The saturation field of the spin-½ Heisenberg diamond chain

Each cell n ∈ ℤ has spins aₙ, bₙ and cₙ of length ½ (ħ = 1), and

H = H₀ − h Sᶻ_total, with H₀ = Σₙ [aₙ·bₙ + aₙ·cₙ + bₙ·aₙ₊₁ + cₙ·aₙ₊₁ + bₙ·cₙ].

Bracket h_sat, the least h at which the polarized state is a ground state.

Upper bounds are rounded up, after adding a tiny safety margin.

The polarized state has ⟨H₀⟩ = 1.25 per cell. A magnon (one spin lowered by a step) of momentum k costs an eigenvalue of h + T, where the Hermitian matrix T has

T_aa = −2, T_bb = −1.5, T_cc = −1.5, T_ab = 0.5 (1 + e^(−ik)), T_ac = 0.5 (1 + e^(−ik)), T_bc = 0.5.

With u = cos k, det(h + T) = (h − 2)(h² − 3h − u + 1). This is h(h − 3)(h − 2) at k = 0 and (h − 1)(h − 2)² at k = π. Over all k, the largest root in h occurs at k = 0. Below it a magnon lowers the energy, so h_sat ≥ h₁ = 3, where det(h + T) = −(u − 1).

For each spin let ν = ½ − Sᶻ and β = S⁺. Then, summing the quadratic form over sites, H = const + β†(h + T)β + V, with

V = Σₙ [ν(aₙ)ν(bₙ) + ν(aₙ)ν(cₙ) + ν(bₙ)ν(aₙ₊₁) + ν(cₙ)ν(aₙ₊₁) + ν(bₙ)ν(cₙ)].

At h = 3, with |A|² = A†A, β†(h + T)β = Σₙ [(1/6) |a⁺ₙ + 3b⁺ₙ + c⁺ₙ + a⁺ₙ₊₁|² + (1/12) |a⁺ₙ + 4c⁺ₙ + a⁺ₙ₊₁|² + (1/4) |a⁺ₙ − a⁺ₙ₊₁|²]. Every part is nonnegative at h₁, so h_sat = h₁ exactly.

For comparison, H is the sum of the translates of

K = a₁·b₁ + a₁·c₁ + b₁·a₂ + c₁·a₂ + b₁·c₁ − h[(1/2) (aᶻ₁ + aᶻ₂) + bᶻ₁ + cᶻ₁],

whose polarized state lies below all its states with 1, 2, 3 and 4 magnons beyond h ≈ 3.00000, 2.434, 1.000 and 0.000, so h_sat ≤ 3.00001.

With coupling g on bₙ·cₙ, the cluster c₁…b₃ confirms each h₁ as h_sat to 0.00001:

g | h₁ | reached at
−1 | 3 | k = 0
0.25 | 3 | k = 0
0.5 | 3 | k = 0
1.5 | 3 | k = 0
2 | 3 | every k
3 | 4 | every k